A relativistic kinetic energy with a linear-plus-cubic potential on the line

(a) A particle on the line has H = √(p² + M²) + V with M = 1/2 and V = 2|x|³ + |x|/4 (ħ = c = 1). Enclose its lowest energy E₀ among odd states.
(b) As in (a), with V = 2|x|³ + 2|x|.
(c) As in (a), with V = 2|x|³ + 4|x|.

Bounds are rounded outwards (lower ones down, upper ones up), and Kato's constant is rounded down. Gaps and percentages come from the rounded numbers as printed.

(a) Writing ψ = xf(|x|) makes f a radial function in 3 dimensions, on which |p| acts as it does there. As e^(−t|p|) preserves positivity, Barta's |p| ≥ (|p|φ)/φ holds for φ > 0. On the Poisson kernel b(b² + x²)^(−2), and on its integral over b, |p| acts as −∂/∂b. Take x > 0, since all terms are even. By Cauchy–Schwarz, √(p² + M²) ≥ k|p| + M√(1 − k²) for 0 ≤ k ≤ 1.

Kato's inequality has the constant 2/π > 5/8 here, so |p| ≥ (5/8)/x. With k = 12/13 and U = V + (12/13)((5/8)/x),
  x(U − 3/2) = 2x⁴ + x²/4 − 3x/2 + 15/26 = x(x − 1/2)²(2x + 2) + (7/4)(x − 4/7)² + 1/182 ≥ 0
so E₀ ≥ 3/2 + 5/26 = 22/13 > 1.69.

φ = (1/4 + x²)^(−1) gives |p| ≥ 1/(1/4 + x²). With k = 24/25 and U = V + (24/25)(1/(1/4 + x²)),
  (4x² + 1)(U − 53/25) = 8x⁵ + 3x³ − 212x²/25 + x/4 + 43/25 = x(x − 2/3)²(8x² + 32x/3 + 41/3) + (3376/675)(x − 7/12)² + 89x/8100 + 22/1215 ≥ 0
so E₀ ≥ 53/25 + 7/50 = 113/50 = 2.26.

φ = (1 + x²)^(−2) gives |p| ≥ (3 − x²)/(1 + x²). With k = 24/25 and U = V + (24/25)((3 − x²)/(1 + x²)),
  (x² + 1)(U − 61/25) = 2x⁵ + 9x³/4 − 17x²/5 + x/4 + 11/25 = (x − 3/5)²(2x³ + 12x²/5 + 441x/100 + 3927/5875) + (169/470)(x − 242/325)² ≥ 0
so E₀ ≥ 61/25 + 7/50 = 129/50 = 2.58.

Upper bound. The state f = e^(−a²x²/2) has ⟨H⟩ ≤ √(3a²/2 + 1/4) + 8/(√π·a³) + 1/(2√π·a), by concavity of the root. That is least near a = 1.87, and a = 2 gives E₀ ≤ 5/2 + 1/√π + 1/(4√π) = 5/2 + 5/(4√π) < 3.21.

So 2.58 ≤ E₀ ≤ 3.21, a gap of 25% of the height above M + min V (2.52). Numerically (uncertified) E₀ ≈ 3.019. On the same scale the lower bounds 1.69, 2.26 and 2.58 miss it by 53%, 30% and 17%, and the upper by 7.6%.

(b) Kato's inequality has the constant 2/π > 5/8 here, so |p| ≥ (5/8)/x. With k = 24/25 and U = V + (24/25)((5/8)/x),
  x(U − 19/8) = 2x⁴ + 2x² − 19x/8 + 3/5 = x(x − 1/2)²(2x + 2) + (7/2)(x − 23/56)² + 43/4480 ≥ 0
so E₀ ≥ 19/8 + 7/50 = 503/200 > 2.51.

φ = (1/4 + x²)^(−1) gives |p| ≥ 1/(1/4 + x²). With k = 24/25 and U = V + (24/25)(1/(1/4 + x²)),
  (4x² + 1)(U − 25/8) = 8x⁵ + 10x³ − 25x²/2 + 2x + 143/200 = x(x − 1/2)²(8x² + 8x + 16) + (3/2)(x − 2/3)² + 29/600 ≥ 0
so E₀ ≥ 25/8 + 7/50 = 653/200 > 3.26.

φ = (9/16 + x²)^(−2) gives |p| ≥ (9/4 − 4x²/3)/(9/16 + x²). With k = 24/25 and U = V + (24/25)((9/4 − 4x²/3)/(9/16 + x²)),
  (16x² + 9)(U − 86/25) = 32x⁵ + 50x³ − 1888x²/25 + 18x + 18/5 = (x − 3/5)²(32x³ + 192x²/5 + 250x/3 + 10) + 92x³/75 + 82x²/125 ≥ 0
so E₀ ≥ 86/25 + 7/50 = 179/50 = 3.58.

Upper bound. The state f = e^(−a²x²/2) has ⟨H⟩ ≤ √(3a²/2 + 1/4) + 8/(√π·a³) + 4/(√π·a), by concavity of the root. That is least near a = 2.10, and a = 2 gives E₀ ≤ 5/2 + 1/√π + 2/√π = 5/2 + 3/√π < 4.20.

So 3.58 ≤ E₀ ≤ 4.20, a gap of 18% of the height above M + min V (3.49). Numerically (uncertified) E₀ ≈ 3.986. On the same scale the lower bounds 2.51, 3.26 and 3.58 miss it by 42%, 21% and 12%, and the upper by 6.1%.

(c) Kato's inequality has the constant 2/π > 5/8 here, so |p| ≥ (5/8)/x. With k = 24/25 and U = V + (24/25)((5/8)/x),
  x(U − 19/6) = 2x⁴ + 4x² − 19x/6 + 3/5 = (x − 1/3)²(2x² + 4x/3 + 281/72) + (55/72)(x − 7/15)² ≥ 0
so E₀ ≥ 19/6 + 7/50 = 248/75 > 3.30.

φ = (4/25 + x²)^(−1) gives |p| ≥ (4/5)/(4/25 + x²). With k = 24/25 and U = V + (24/25)((4/5)/(4/25 + x²)),
  (25x² + 4)(U − 102/25) = 50x⁵ + 108x³ − 102x² + 16x + 72/25 = (x − 9/20)²(50x³ + 45x² + 1107x/8 + 537/40) + 197x/3200 + 2583/16000 ≥ 0
so E₀ ≥ 102/25 + 7/50 = 211/50 = 4.22.

Upper bound. The state f = e^(−a²x²/2) has ⟨H⟩ ≤ √(3a²/2 + 1/4) + 8/(√π·a³) + 8/(√π·a), by concavity of the root. That is least near a = 2.39, and a = 5/2 gives E₀ ≤ √154/4 + 64/(125√π) + 16/(5√π) < 5.20.

So 4.22 ≤ E₀ ≤ 5.20, a gap of 22% of the height above M + min V (4.45). Numerically (uncertified) E₀ ≈ 4.949. On the same scale the lower bounds 3.30 and 4.22 miss it by 37% and 16%, and the upper by 5.6%.